Testing the correlations of five spins 1/2

Let Cᵢⱼ = 4⟨Sᵢ·Sⱼ⟩, with ħ = 1. Does any state have these values?
  (a) C₁₂ = −0.3, C₁₃ = −0.6, C₁₄ = −1.4, C₁₅ = −0.7, C₂₃ = −1.1, C₂₄ = −1.2, C₂₅ = −0.5, C₃₄ = −0.6, C₃₅ = −1.1, C₄₅ = −0.7
  (b) C₁₂ = −0.7, C₁₃ = −0.1, C₁₄ = −2.3, C₁₅ = 0.2, C₂₃ = 0.2, C₂₄ = −0.1, C₂₅ = −0.1, C₃₄ = −0.3, C₃₅ = −2.2, C₄₅ = −0.4
  (c) C₁₂ = −1.6, C₁₃ = −0.4, C₁₄ = 0.7, C₁₅ = −0.4, C₂₃ = 0.4, C₂₄ = −0.7, C₂₅ = 0.4, C₃₄ = −0.1, C₃₅ = −0.8, C₄₅ = −0.7

(a) Each lies in a pair's range, [−3, 1]. The total spin S of a group fixes Σ Sᵢ·Sⱼ over its pairs at [S(S+1) − Σ s(s+1)]/2, and two groups with largest spins a ≥ b have a scalar product of at least −b(a + 1). So sums of C have floors, which the tables test on each group of sites.

For three sites, the sum over all pairs is at least 4·(3/4 − 3·(3/4))/2, at S = 1/2. The sum from each site in turn to the rest, such as C₁₂ + C₁₃, is at least 4·(−1/2)·2.
sites | all pairs ≥ −3 | each site with the rest ≥ −4
1 2 3 | −2 | −0.9, −1.4, −1.7
1 2 4 | −2.9 | −1.7, −1.5, −2.6
1 2 5 | −1.5 | −1, −0.8, −1.2
1 3 4 | −2.6 | −2, −1.2, −2
1 3 5 | −2.4 | −1.3, −1.7, −1.8
1 4 5 | −2.8 | −2.1, −2.1, −1.4
2 3 4 | −2.9 | −2.3, −1.7, −1.8
2 3 5 | −2.7 | −1.6, −2.2, −1.6
2 4 5 | −2.4 | −1.7, −1.9, −1.2
3 4 5 | −2.4 | −1.7, −1.3, −1.8

For four sites, the sum over all pairs is at least 4·(0 − 4·(3/4))/2, at S = 0. The sum from each site in turn to the rest, such as C₁₂ + C₁₃ + C₁₄, is at least 4·(−1/2)·(5/2). The three ways of splitting them into two pairs give sums such as C₁₃ + C₁₄ + C₂₃ + C₂₄, of at least 4·(−1)·2.
sites | all pairs ≥ −6 | each site with the rest ≥ −5 | two against two ≥ −8
1 2 3 4 | −5.2 | −2.3, −2.6, −2.3, −3.2 | −4.3, −3.4, −2.7
1 2 3 5 | −4.3 | −1.6, −1.9, −2.8, −2.3 | −2.9, −3.2, −2.5
1 2 4 5 | −4.8 | −2.4, −2, −3.3, −1.9 | −3.8, −2.9, −2.9
1 3 4 5 | −5.1 | −2.7, −2.3, −2.7, −2.5 | −3.8, −2.6, −3.8
2 3 4 5 | −5.2 | −2.8, −2.8, −2.5, −2.3 | −3.4, −2.9, −4.1

For five sites, the sum over all pairs is at least 4·(3/4 − 5·(3/4))/2, at S = 1/2. The sum from each site in turn to the rest, such as C₁₂ + C₁₃ + C₁₄ + C₁₅, is at least 4·(−1/2)·3.
sites | all pairs ≥ −6 | each site with the rest ≥ −6
1 2 3 4 5 | −8.2 | −3, −3.1, −3.4, −3.9, −3

So no state has them: C₁₂ + C₁₃ + C₁₄ + C₁₅ + C₂₃ + C₂₄ + C₂₅ + C₃₄ + C₃₅ + C₄₅ = −0.3 − 0.6 − 1.4 − 0.7 − 1.1 − 1.2 − 0.5 − 0.6 − 1.1 − 0.7 = −8.2 is 37% beyond its floor.

(b) Each lies in a pair's range, [−3, 1].

sites | all pairs ≥ −3 | each site with the rest ≥ −4
1 2 3 | −0.6 | −0.8, −0.5, 0.1
1 2 4 | −3.1 | −3, −0.8, −2.4
1 2 5 | −0.6 | −0.5, −0.8, 0.1
1 3 4 | −2.7 | −2.4, −0.4, −2.6
1 3 5 | −2.1 | 0.1, −2.3, −2
1 4 5 | −2.5 | −2.1, −2.7, −0.2
2 3 4 | −0.2 | 0.1, −0.1, −0.4
2 3 5 | −2.1 | 0.1, −2, −2.3
2 4 5 | −0.6 | −0.2, −0.5, −0.5
3 4 5 | −2.9 | −2.5, −0.7, −2.6

So no state has them: C₁₂ + C₁₄ + C₂₄ = −0.7 − 2.3 − 0.1 = −3.1 is 3.3% beyond its floor.

(c) Each lies in a pair's range, [−3, 1].

sites | all pairs ≥ −3 | each site with the rest ≥ −4
1 2 3 | −1.6 | −2, −1.2, 0
1 2 4 | −1.6 | −0.9, −2.3, 0
1 2 5 | −1.6 | −2, −1.2, 0
1 3 4 | 0.2 | 0.3, −0.5, 0.6
1 3 5 | −1.6 | −0.8, −1.2, −1.2
1 4 5 | −0.4 | 0.3, 0, −1.1
2 3 4 | −0.4 | −0.3, 0.3, −0.8
2 3 5 | 0 | 0.8, −0.4, −0.4
2 4 5 | −1 | −0.3, −1.4, −0.3
3 4 5 | −1.6 | −0.9, −0.8, −1.5

For four sites, the sum over all pairs is at least 4·(0 − 4·(3/4))/2, at S = 0. The sum from each site in turn to the rest, such as C₁₂ + C₁₃ + C₁₄, is at least 4·(−1/2)·(5/2). The three ways of splitting them into two pairs give sums such as C₁₃ + C₁₄ + C₂₃ + C₂₄, of at least 4·(−1)·2.
sites | all pairs ≥ −6 | each site with the rest ≥ −5 | two against two ≥ −8
1 2 3 4 | −1.7 | −1.3, −1.9, −0.1, −0.1 | 0, −0.6, −2.8
1 2 3 5 | −2.4 | −2.4, −0.8, −0.8, −0.8 | 0, −2.4, −2.4
1 2 4 5 | −2.3 | −1.3, −1.9, −0.7, −0.7 | 0, −3.4, −1.2
1 3 4 5 | −1.7 | −0.1, −1.3, −0.1, −1.9 | −0.6, −1.6, −1.2
2 3 4 5 | −1.5 | 0.1, −0.5, −1.5, −1.1 | −1.2, 0, −1.8

For five sites, the sum over all pairs is at least 4·(3/4 − 5·(3/4))/2, at S = 1/2. The sum from each site in turn to the rest, such as C₁₂ + C₁₃ + C₁₄ + C₁₅, is at least 4·(−1/2)·3.
sites | all pairs ≥ −6 | each site with the rest ≥ −6
1 2 3 4 5 | −3.2 | −1.7, −1.5, −0.9, −0.8, −1.5

All pass, which alone proves nothing. They belong to the mixture of 40% ↓₁↑₂↑₃↓₄↑₅, 30% (3,5)↑₁↓₂↑₄ and 30% (1,2)↑₃↑₄↓₅, where (i,j) is a singlet and an arrow a fully polarized spin.